CH₃⁸⁺ as an irregular planar cluster: a lower bound from the local energy of a combination of Slater functions

An electron moves around these fixed nuclei, with positions (x, y, z) in bohr:
  1: charge 6 at (−0.01, 0, 0)
  2: charge 1 at (0.54, −0.33, 0)
  3: charge 1 at (0.84, 0.32, 0)
  4: charge 1 at (1.11, −0.19, 0)
E is the ground-state energy. In atomic units, without the constant repulsion between the nuclei, H = −∇²/2 + V, where V is the sum over the nuclei of −(charge)/(distance from the nucleus). Write Δ for ∇².
A variational calculation with many Gaussians gives E ≈ −21.570 (computed). The task is to prove a lower bound without a basis set.

Terms that are alike share a coefficient, and are written as sums:
  Σ is over all the nuclei
  Σ_A is over nucleus 1
  Σ_B is over nucleus 2
  Σ_C is over nucleus 3
  Σ_D is over nucleus 4
  Σ_K is over the pair (2, 4), 0.59 apart
  Σ_L is over the pair (3, 4), 0.58 apart
  Σ_M is over the pair (1, 2), 0.64 apart
  Σ_N is over the pair (2, 3), 0.72 apart
  Σ_O is over the pair (1, 3), 0.91 apart
  Σ_T is over the triple (2, 3, 4)
  Σ_U is over the triple (1, 2, 3)
Inside a sum, a, b and d are the electron's distances from the first, second and third nucleus. So |∇a| = 1 and Δa = 2/a, and c = ∇a·∇b is the cosine of the angle between the directions to the two nuclei. Also r² = x² + y² + z².

For a positive function P, which may have cusps but no kink across a surface, the local energy of φ = P is
  W = Hφ/φ = V − ΔP/(2P).
For any state ψ, integration by parts gives ⟨ψ|H − W|ψ⟩ = ∫|∇ψ − ψ∇φ/φ|²/2 ≥ 0, so E ≥ inf W (Barta's inequality). If P is a linear combination of fixed functions, W ≥ a given bound is one linear constraint on the coefficients for each point, so the best bound comes from linear programs, and needs no integrals. Only a few constraints are active. Adding a multiple of f to P changes W at the rate ((V − W)f − Δf/2)/P. The sum of these rates, weighted by the active constraints' Lagrange multipliers, is the rate at which the best bound starts to change, so it gives the coefficient's sign. The exception is an f that outgrows P far away, as a negative coefficient would then make P negative. Limits are for ε → 0⁺. Where W diverges, the constraint is that its leading coefficient is not negative, and the rates are those of that coefficient. The rates use the printed coefficients. Multipliers and optimized values are only computed. The multipliers add up to 1, apart from those where W diverges, and negligible ones are left out. “Proved” means that P > 0 and W ≥ the bound were verified for all configurations by interval arithmetic on boxes, with 1/r as a coordinate far away, and with each pole bounded through its coefficient. Proved bounds are rounded down, and the gaps and their percentages come from the bounds and E as printed.

Far away, W tends to −k²/2 if P falls off as exp(−kr), so the bound can only approach E if k ≤ √(−2E) ≈ 6.57. Start with equal orbitals on all the nuclei, P = Σ(exp(−5.7a)). At a nucleus, W has a pole with coefficient 5.7/P minus the charge. For one nucleus of each kind:
  nucleus 1: P ≈ 1.033, coefficient −0.482
  nucleus 2: P ≈ 1.078, coefficient 4.288
  nucleus 3: P ≈ 1.060, coefficient 4.377
  nucleus 4: P ≈ 1.074, coefficient 4.307
A negative pole leaves W unbounded below, so this gives no bound.

Each new term comes from a scan of simple ones, with exponents and constants sized from the variational calculation. Every candidate in turn is added, with all the coefficients roughly optimized, and is set aside if that fails or makes them very large. One of the rest is picked by how close its bound comes to the computed E, with a penalty for a long formula. The other candidates shown are sampled afterwards, favouring those that gain, but leaving out any that beat it or nearly tie. Pairs of the candidates shown are tried too, though some may be skipped. A pair is kept only if it looks clearly better than those tried that include the term picked and have no tiny coefficient. The search also tries dropping a term that it added earlier. These tries are reported only when they are adopted.

Round 1. About 180 candidates are tried for a term βf, including these:
  f = Σ_N((a − b) exp(−5.7a)), Δf = Σ_N((2/a − 11.4(a − b)/a − 2/b + 11.4(c − 1) + 32.49(a − b)) exp(−5.7a)).
  f = Σ_A(exp(−5.7a)/(0.5 + a)), Δf = Σ_A((−11.4/(a(0.5 + a)) + 32.49/(0.5 + a) − 2/(a(0.5 + a)²) + 11.4/(0.5 + a)² + 2/(0.5 + a)³) exp(−5.7a)).
  f = Σ_M((a − b) exp(−5.7a)), Δf = Σ_M((2/a − 11.4(a − b)/a − 2/b + 11.4(c − 1) + 32.49(a − b)) exp(−5.7a)).
  f = Σ_B(a exp(−5.7a)), Δf = Σ_B((2/a − 22.8 + 32.49a) exp(−5.7a)). It outgrows P far away, so β ≥ 0.
  f = Σ_D(a² exp(−5.7a)), Δf = Σ_D((6 − 34.2a + 32.49a²) exp(−5.7a)). It outgrows P far away, so β ≥ 0.
  f = Σ_U(exp(−1.9a − 1.9b − 1.9d)).
  f = Σ_O((b − a) exp(−5.7b)), Δf = Σ_O((−2/a + 2/b − 11.4(b − a)/b + 11.4(c − 1) + 32.49(b − a)) exp(−5.7b)).
With all the coefficients optimized again:
  f | best β | bound
  Σ_N((a − b) exp(−5.7a)) | no bound
  Σ_A(exp(−5.7a)/(0.5 + a)) | 0.43 | −26
  Σ_M((a − b) exp(−5.7a)) | −0.62 | −29
  Σ_B(a exp(−5.7a)) | no bound
  Σ_D(a² exp(−5.7a)) | no bound
  Σ_U(exp(−1.9a − 1.9b − 1.9d)) | −2.3 | −64
  Σ_O((b − a) exp(−5.7b)) | −20 | −265
Keep Σ_A(exp(−5.7a)/(0.5 + a)), so that P = Σ(exp(−5.7a)) + β Σ_A(exp(−5.7a)/(0.5 + a)).
With β = 0.4, E ≥ −26.1 is proved, which leaves a gap of 4.5 to the computed E.
At the optimum, the active constraint is:
  (1) (0.21, −0.06, 0), 0.23 from nucleus 1: multiplier 1

Round 2. About 180 candidates are tried for a term γf, including these:
  f = Σ_T(exp(−1.9a − 1.9b − 1.9d)).
  f = Σ_K(exp(−5.7a)/(0.2 + b)), Δf = Σ_K((−11.4/(a(0.2 + b)) + 32.49/(0.2 + b) − 2/(b(0.2 + b)²) + 11.4c/(0.2 + b)² + 2/(0.2 + b)³) exp(−5.7a)).
  f = Σ_K(exp(−5.7a)/(0.5 + b)), Δf = Σ_K((−11.4/(a(0.5 + b)) + 32.49/(0.5 + b) − 2/(b(0.5 + b)²) + 11.4c/(0.5 + b)² + 2/(0.5 + b)³) exp(−5.7a)).
  f = Σ_M(exp(−4.56a − 1.14b)), Δf = Σ_M((−9.12/a − 2.28/b + 1.2996(17 + 8c)) exp(−4.56a − 1.14b)).
With all the coefficients optimized again:
  f | rate at (1) | best γ | bound
  Σ_T(exp(−1.9a − 1.9b − 1.9d)) | −0.31 | −1.1 | −25.6
  Σ_K(exp(−5.7a)/(0.2 + b)) | −1.8 | −0.41 | −25.1
  Σ_K(exp(−5.7a)/(0.5 + b)) | −1.3 | −0.70 | −24.8
  Σ_M(exp(−4.56a − 1.14b)) | 4.6 | 1.5 | −23.6
Keep Σ_M(exp(−4.56a − 1.14b)), so that P = Σ(exp(−5.7a)) + β Σ_A(exp(−5.7a)/(0.5 + a)) + γ Σ_M(exp(−4.56a − 1.14b)).
With γ = 1.5 and β = 1, E ≥ −23.56 is proved, which leaves a gap of 2.0.
At the optimum, the active constraint is:
  (1) (0.05, 0.16, 0), 0.17 from nucleus 1: multiplier 1

Round 3. About 180 candidates are tried for a term δf, including these:
  f = exp(−10√(0.1 + r²)), Δf = (100r²/(0.1 + r²) + 10r²/((0.1 + r²)√(0.1 + r²)) − 30/√(0.1 + r²)) exp(−10√(0.1 + r²)).
  f = Σ_C(a² exp(−10a)), Δf = Σ_C((6 − 60a + 100a²) exp(−10a)).
  f = Σ_N(exp(−5.7a)/(0.5 + b)), Δf = Σ_N((−11.4/(a(0.5 + b)) + 32.49/(0.5 + b) − 2/(b(0.5 + b)²) + 11.4c/(0.5 + b)² + 2/(0.5 + b)³) exp(−5.7a)).
  f = Σ_N(exp(−2.85a − 2.85b)), Δf = Σ_N((−5.7/a − 5.7/b + 16.245(1 + c)) exp(−2.85a − 2.85b)).
  f = Σ_O(exp(−1.14a − 4.56b)), Δf = Σ_O((−2.28/a − 9.12/b + 1.2996(17 + 8c)) exp(−1.14a − 4.56b)).
With all the coefficients optimized again:
  f | rate at (1) | best δ | bound
  exp(−10√(0.1 + r²)) | 0.28 | 9.5 | −22.93
  Σ_C(a² exp(−10a)) | −0.0052 | −16 | −23.47
  Σ_N(exp(−5.7a)/(0.5 + b)) | −0.29 | −0.64 | −23.32
  Σ_N(exp(−2.85a − 2.85b)) | −0.22 | −0.54 | −23.43
  Σ_O(exp(−1.14a − 4.56b)) | −0.18 | −0.43 | −23.48
Keep exp(−10√(0.1 + r²)), so that P = Σ(exp(−5.7a)) + β Σ_A(exp(−5.7a)/(0.5 + a)) + γ Σ_M(exp(−4.56a − 1.14b)) + δ exp(−10√(0.1 + r²)).
With δ = 9, γ = 4 and β = 2.5, E ≥ −22.97 is proved, which leaves a gap of 1.4.
At the optimum, the active constraints are:
  (1) (0.25, 0.33, 0), 0.42 from nucleus 1: multiplier 0.57
  (2) (−0.1, 0.08, 0), 0.12 from nucleus 1: multiplier 0.43

Round 4. So far k = 5.7. Try other values in P = Σ(exp(−ka)) + β Σ_A(exp(−ka)/(0.5 + a)) + γ Σ_M(exp(−0.8ka − 0.2kb)) + δ exp(−10√(0.1 + r²)), optimizing the coefficients for each:
  k = 4.7: set aside (meaning that the optimization failed, or made a coefficient far larger)
  k = 5.2: −22.42
  k = 5.7: −22.93
  k = 6.1: −23.50
  k = 6.5: −24.21
Keep k = 5.2, so that P = Σ(exp(−5.2a)) + β Σ_A(exp(−5.2a)/(0.5 + a)) + γ Σ_M(exp(−4.16a − 1.04b)) + δ exp(−10√(0.1 + r²)).
With δ = 80, γ = 23 and β = 32, E ≥ −22.42 is proved, which leaves a gap of 0.85.
At the optimum, the active constraint is:
  (1) (−0.09, 0.1, 0), 0.13 from nucleus 1: multiplier 1

Round 5. About 180 candidates are tried for a term ηf, including these:
  f = x exp(−5.2√(0.1 + r²))/(0.1 + r²), Δf = (−26x/((0.1 + r²)√(0.1 + r²)) − 10x/(0.1 + r²)² + 27.04r²x/(0.1 + r²)² + 26r²x/((0.1 + r²)²√(0.1 + r²)) + 8r²x/(0.1 + r²)³) exp(−5.2√(0.1 + r²)).
  f = Σ_L((a − b)² exp(−2.6a − 2.6b)), Δf = Σ_L((4(a − b)/a − 5.2(a − b)²/a − 4(a − b)/b − 5.2(a − b)²/b + 4(1 − c) + 13.52(1 + c)(a − b)²) exp(−2.6a − 2.6b)).
  f = Σ_M((a² − b²) exp(−15a)), Δf = Σ_M((−90a + 30b²/a + 225a² − 225b² + 60bc) exp(−15a)).
  f = Σ_O(exp(−5.2a)/(0.2 + b)), Δf = Σ_O((−10.4/(a(0.2 + b)) + 27.04/(0.2 + b) − 2/(b(0.2 + b)²) + 10.4c/(0.2 + b)² + 2/(0.2 + b)³) exp(−5.2a)).
  f = Σ_O(ab exp(−2.6a − 2.6b)), Δf = Σ_O((2a/b + 2b/a − 5.2a(2 + c) − 5.2b(2 + c) + 2c + 13.52ab(1 + c)) exp(−2.6a − 2.6b)). It outgrows P far away, so η ≥ 0.
The rates are left out, because not all their weighted sums are reliable.
With all the coefficients optimized again:
  f | best η | bound
  x exp(−5.2√(0.1 + r²))/(0.1 + r²) | no gain (meaning under about 1% of what is left to gain)
  Σ_L((a − b)² exp(−2.6a − 2.6b)) | no gain
  Σ_M((a² − b²) exp(−15a)) | −3.3 | −22.39
  Σ_O(exp(−5.2a)/(0.2 + b)) | 4.6 | −22.11
  Σ_O(ab exp(−2.6a − 2.6b)) | 33 | −22.32
Keep Σ_O(exp(−5.2a)/(0.2 + b)), so that P = Σ(exp(−5.2a)) + β Σ_A(exp(−5.2a)/(0.5 + a)) + γ Σ_M(exp(−4.16a − 1.04b)) + δ exp(−10√(0.1 + r²)) + η Σ_O(exp(−5.2a)/(0.2 + b)).
With η = 5, δ = 100, γ = 15 and β = 32, E ≥ −22.12 is proved, which leaves a gap of 0.55.
At the optimum, the active constraint is:
  (1) (−0.13, 0.01, 0), 0.12 from nucleus 1: multiplier 1

Round 6. About 180 candidates are tried for a term ζf, including these:
  f = Σ_K((b − a) exp(−5.2b)), Δf = Σ_K((−2/a + 2/b − 10.4(b − a)/b + 10.4(c − 1) + 27.04(b − a)) exp(−5.2b)).
  f = Σ_A(exp(−15a)), Δf = Σ_A((225 − 30/a) exp(−15a)).
  f = Σ_O((a + b)² exp(−2.6a − 2.6b)), Δf = Σ_O((4(a + b)/a − 5.2(a + b)²/a + 4(a + b)/b − 5.2(a + b)²/b + 4(1 + c) − 20.8(1 + c)(a + b) + 13.52(1 + c)(a + b)²) exp(−2.6a − 2.6b)). It outgrows P far away, so ζ ≥ 0.
  f = Σ_O(exp(−2.6a − 5.2b)), Δf = Σ_O((−5.2/a − 10.4/b + 6.76(5 + 4c)) exp(−2.6a − 5.2b)).
  f = Σ_D(a² exp(−5.2a)), Δf = Σ_D((6 − 31.2a + 27.04a²) exp(−5.2a)). It outgrows P far away, so ζ ≥ 0.
  f = Σ_O(exp(−5a − 5b)), Δf = Σ_O((−10/a − 10/b + 50 + 50c) exp(−5a − 5b)).
The rates are left out, because not all their weighted sums are reliable.
With all the coefficients optimized again:
  f | best ζ | bound
  Σ_K((b − a) exp(−5.2b)) | no gain
  Σ_A(exp(−15a)) | −2.8 | −21.86
  Σ_O((a + b)² exp(−2.6a − 2.6b)) | no gain
  Σ_O(exp(−2.6a − 5.2b)) | 4.3 | −22.09
  Σ_D(a² exp(−5.2a)) | 14 | −22.10
  Σ_O(exp(−5a − 5b)) | 5.0 | −22.09
Keep Σ_A(exp(−15a)), so that P = Σ(exp(−5.2a)) + β Σ_A(exp(−5.2a)/(0.5 + a)) + γ Σ_M(exp(−4.16a − 1.04b)) + δ exp(−10√(0.1 + r²)) + η Σ_O(exp(−5.2a)/(0.2 + b)) + ζ Σ_A(exp(−15a)).
With ζ = −3, η = 3.5, δ = 34, γ = 8.5 and β = 19.8, E ≥ −21.87 is proved, which leaves a gap of 0.30.
At the optimum, the active constraints are:
  (1) (−0.18, 0.22, 0), 0.28 from nucleus 1: multiplier 0.87
  (2) (−0.08, 0, 0), 0.070 from nucleus 1: multiplier 0.13

Round 7. About 170 candidates are tried for a term κf, including these:
  f = exp(−5.2√(0.1 + r²)), Δf = (27.04r²/(0.1 + r²) + 5.2r²/((0.1 + r²)√(0.1 + r²)) − 15.6/√(0.1 + r²)) exp(−5.2√(0.1 + r²)).
  f = Σ_T((a + b + d) exp(−1.8a − 1.8b − 1.8d)).
  f = Σ_A(a² exp(−10a)), Δf = Σ_A((6 − 60a + 100a²) exp(−10a)).
Two more from the sample are left out, because their weighted sums of rates are unreliable.
With all the coefficients optimized again:
  f | rates at (1), (2) | weighted sum | best κ | bound
  exp(−5.2√(0.1 + r²)) | 0.092, −0.27 | 0.045 | 2.8 | −21.835
  Σ_T((a + b + d) exp(−1.8a − 1.8b − 1.8d)) | −0.0075, −0.037 | −0.011 | −0.71 | −21.861
  Σ_A(a² exp(−10a)) | 0.0095, −0.024 | 0.0051 | 35 | −21.820
Keep Σ_A(a² exp(−10a)), so that P = Σ(exp(−5.2a)) + β Σ_A(exp(−5.2a)/(0.5 + a)) + γ Σ_M(exp(−4.16a − 1.04b)) + δ exp(−10√(0.1 + r²)) + η Σ_O(exp(−5.2a)/(0.2 + b)) + ζ Σ_A(exp(−15a)) + κ Σ_A(a² exp(−10a)).
With κ = 40, ζ = −9, η = 7, δ = 60, γ = 22.5 and β = 51.6, E ≥ −21.83 is proved, which leaves a gap of 0.26.

In all, P = Σ(exp(−5.2a)) + 51.6 Σ_A(exp(−5.2a)/(0.5 + a)) + 22.5 Σ_M(exp(−4.16a − 1.04b)) + 60 exp(−10√(0.1 + r²)) + 7 Σ_O(exp(−5.2a)/(0.2 + b)) − 9 Σ_A(exp(−15a)) + 40 Σ_A(a² exp(−10a))
gives E ≥ −21.83. The gap is 1.2% of the binding energy, −E.